Sums of squares for the XY Kondo necklace

Each cell n ∈ ℤ has two spins ½, with Pauli matrices (Xₙ, Yₙ, Zₙ) and (X′ₙ, Y′ₙ, Z′ₙ), and

H = Σₙ [XₙXₙ₊₁ + YₙYₙ₊₁ + 0.5 (XₙX′ₙ + YₙY′ₙ + ZₙZ′ₙ)].

Bound the ground-state energy per cell, e, by writing H as a constant plus squares.

Bounds are rounded outwards (lower ones down, upper ones up), but values after ≈ are rounded to the nearest. Gaps come from the printed numbers.

Term by term, e ≥ −3.5. Anticommuting terms do better: (X₁X₂ + Y₂Y₃ + 0.5Z₂Z′₂)² = 2.25, which leaves 0.5X₁X′₁ and 0.5Y₁Y′₁, so e ≥ −1.5 − 0.5 − 0.5 = −2.5.

A square A†A has a nonnegative mean, and a Pauli string's lies in [−1, 1]. Write ≃ for equality once summed over translates.
A = 5 + 3Z₂Z′₂ + 3Y₁Y₂ + 3X₂X₃ has A†A = 52 + 30Z₂Z′₂ + 30Y₁Y₂ + 30X₂X₃ ≃ 52 + 30Z₁Z′₁ + 30X₁X₂ + 30Y₁Y₂.
B = 1 + X₁X′₁ + Y₁Y′₁ − Z₁Z′₁ has B†B = 4 + 4X₁X′₁ + 4Y₁Y′₁ − 4Z₁Z′₁.
The summand of H is then ≃ (1/30) A†A + (1/8) B†B − 67/30, so e ≥ −67/30 ≈ −2.2333.

Matrix-product states of bond dimension χ give e ≤ −1.917 (χ = 2), −1.965 (χ = 4) and −1.977 (χ = 8 to 32). From its unrounded means, the best has ⟨A†A⟩ = 7.02 and ⟨B†B⟩ = 0.172. With their weights these contribute 0.234 + 0.022 = 0.256, which up to rounding is its excess over −67/30. The best product state found has −1.500, which puts the correlation energy at about 0.477. Gaps to −1.977 below are fractions of that.

A semidefinite program finds the best squares built from all strings, of limited length, in a window of sites (ordered 1, 1′, 2, …), with leftover terms of H bounded by their size:

most factors | most sites spanned | window | strings | e ≥ | gap | time
1 | 1 | 4 | 13 | −3.5 | 319% | 0.01 s
1 | 1 | 12 | 37 | −3.5 | 319% | 0.02 s
2 | 2 | 4 | 40 | −2.404 | 90% | 0.02 s
2 | 2 | 10 | 112 | −2.243 | 56% | 0.07 s
2 | 3 | 6 | 100 | −2.109 | 28% | 0.05 s
3 | 3 | 4 | 112 | −2.404 | 90% | 0.03 s
3 | 3 | 6 | 208 | −2.088 | 23% | 0.2 s
2 | 3 | 10 | 184 | −2.044 | 14% | 0.3 s
3 | 3 | 8 | 304 | −2.038 | 13% | 1 s
3 | 4 | 6 | 397 | −2.087 | 23% | 0.6 s
4 | 4 | 6 | 640 | −2.087 | 23% | 2 s

So −2.038 ≤ e ≤ −1.977. The lower bound comes from the row (3, 3, 8), by a separate certificate that is not printed.

uncertified mean | best row's optimum | trial state
XₙXₙ₊₁ | −0.507 | −0.446
YₙYₙ₊₁ | −0.507 | −0.446
XₙX′ₙ | −0.747 | −0.782
YₙY′ₙ | −0.747 | −0.782
ZₙZ′ₙ | −0.554 | −0.607